Spin-polarized electrons in the n = 1 Landau level at ν = 4/5 with finite-thickness Coulomb repulsion: bounds in the thermodynamic limit

Spin-polarized electrons are restricted to the n = 1 Landau level of the infinite plane, at filling ν = 4/5. In units of the magnetic length ℓ and e²/ℓ, the potential's Fourier transform is 2πf(q)/q with f = (8 + 18 q + 12 q²)/[8(1 + 2 q)³], the level's form factor is F(q) exp(−q²/4) with F = 1 − (1/2) q², and a uniform background cancels the q = 0 term. Bound e, the least energy per particle of a translation-invariant state.

Bounds are rounded outwards (lower ones down, upper ones up). Gaps come from the printed numbers.

A full level has the exchange energy −X, with X = ½∫ f F² exp(−q²/2) dq ≈ 0.160212 (rounded up), and uniform Hartree–Fock has e₀ = −νX ≈ −0.12817. Fourier components b_G of the local filling add Σ b_G² U(G)/(2ν), where U is the direct minus the exchange potential. These periodic states (the crystals are triangular), averaged over translations, bound e from above. Each shows its first shells with |b_G| > 0.002, with U at the unrounded G, and r collects the other shells and the rounding.
Stripes of wave number 1, G ≈ 1.00, 2.00, 3.00: e₀ + (5/8)·[2·0.187²·(−0.263) + 2·0.151²·(−0.255) + 2·0.101²·(−0.228) + r] ≤ −0.151, with r ≈ −0.002.
Hole crystal, G ≈ 1.20, 2.09, 2.41: e₀ + (5/8)·[6·0.139²·(−0.277) + 6·0.067²·(−0.253) + 6·0.047²·(−0.245) + r] ≤ −0.15510, with r ≈ −0.00092.
Two-hole bubbles, G ≈ 0.85, 1.48, 1.70: e₀ + (5/8)·[6·0.137²·(−0.229) + 6·0.053²·(−0.273) + 6·0.027²·(−0.265) + r] ≤ −0.151, with r ≈ −0.006.
Three-hole bubbles, G ≈ 0.70, 1.20, 1.39: e₀ + (5/8)·[6·0.136²·(−0.146) + 6·0.050²·(−0.277) + 6·0.023²·(−0.276) + r] ≤ −0.145, with r ≈ −0.007.

The pair projector on relative angular momentum m has the Fourier transform 4π L_m(q²) exp(−q²/2), with Laguerre's L_m. A positive-definite interaction costs at least its Hartree energy less its self-energy, which for that projector is ν − (−1)^m per particle. Pairs with even m don't occur, so their energies can be changed freely, and the others can be lowered. So add any pair energies w_m with w_m ≤ 0 for odd m and P(q) = f F² + 2q Σ w_m L_m(q²) ≥ 0 for q ≥ 0. As hole pairs can't be negative, the number of pairs per particle at each odd m is also at least 2(2ν − 1)/ν = 3/2. Then e ≥ −X − (1/5) Σ_even w_m + (3/10) Σ_odd w_m.
With w₀, …, w₄ = −0.0166, −0.0063, −0.0098, −0.003, 0.0001, Σ w_m L_m(x) = −0.0356 + 0.0345 x − 0.0182 x²/2! + 0.0026 x³/3! + 0.0001 x⁴/4!, at x = q². An exact root count shows P ≥ 0, with local minima of 0.00019 at q ≈ 1.33 and 0.0045 at q ≈ 2.74. So e ≥ −0.160212 + (−1/5)·(−0.0263) + (3/10)·(−0.0093) ≥ −0.15775.
With w₀, …, w₆ = −0.0305, −0.0147, −0.0161, −0.0069, −0.0025, −0.0007, 0, Σ w_m L_m(x) = −0.0714 + 0.0811 x − 0.0588 x²/2! + 0.0239 x³/3! − 0.006 x⁴/4! + 0.0007 x⁵/5!, at x = q². An exact root count shows P ≥ 0, with local minima of 0.00010 at q ≈ 1.24, 0.00035 at q ≈ 2.37 and 0.036 at q ≈ 3.75. So e ≥ −0.160212 + (−1/5)·(−0.0491) + (3/10)·(−0.0223) ≥ −0.15709.

The table gives the best such bound, with w_m to six places, as more m are used, so its rows are separate certificates that can beat the more coarsely rounded working above. It also describes the dual optimum (uncertified): the rings where P = 0, which carry all its structure factor, and its pairs per particle in each channel, which would be 8/5 without correlations.
m ≤ | e ≥ | gap | first rings, q | pairs, m = 1, 3, … | time
0 | −0.16022 | 19% | – | – | 50 ms
2 | −0.16022 | 19% | – | – | 0.1 s
4 | −0.15767 | 9.5% | 1.32, 2.75 | 1.50, 1.50 | 0.1 s
6 | −0.15707 | 7.3% | 1.24, 2.38, 3.71 | 1.50, 1.50, 1.50 | 0.3 s
8 | −0.15696 | 6.9% | 1.22, 2.27, 3.38 | 1.50, 1.50, 1.50, 1.50 | 0.2 s
12 | −0.15696 | 6.9% | 1.22, 2.26, 3.37 | 1.50, 1.50, 1.50, 1.51 | 0.2 s
20 | −0.15693 | 6.8% | 1.21, 2.17, 2.67 | 1.50, 1.50, 1.50, 1.60 | 0.6 s
32 | −0.15692 | 6.8% | 1.20, 2.05, 2.41 | 1.50, 1.50, 1.50, 1.62 | 1 s
So −0.15692 ≤ e ≤ −0.15510, with the lower bound from the row m ≤ 32, whose own certificate isn't printed. Gaps are shares of e₀ − (−0.15510) = 0.02693, and include the trial state's error.

Other fillings, with m ≤ 20:
ν | e ≥ | e ≤ | best state tried
1/6 | −0.14344 | −0.13747 | electron crystal
1/4 | −0.15034 | −0.14140 | electron crystal
1/3 | −0.15257 | −0.14227 | electron crystal
2/5 | −0.15380 | −0.14378 | two-electron bubbles
1/2 | −0.15538 | −0.14574 | two-electron bubbles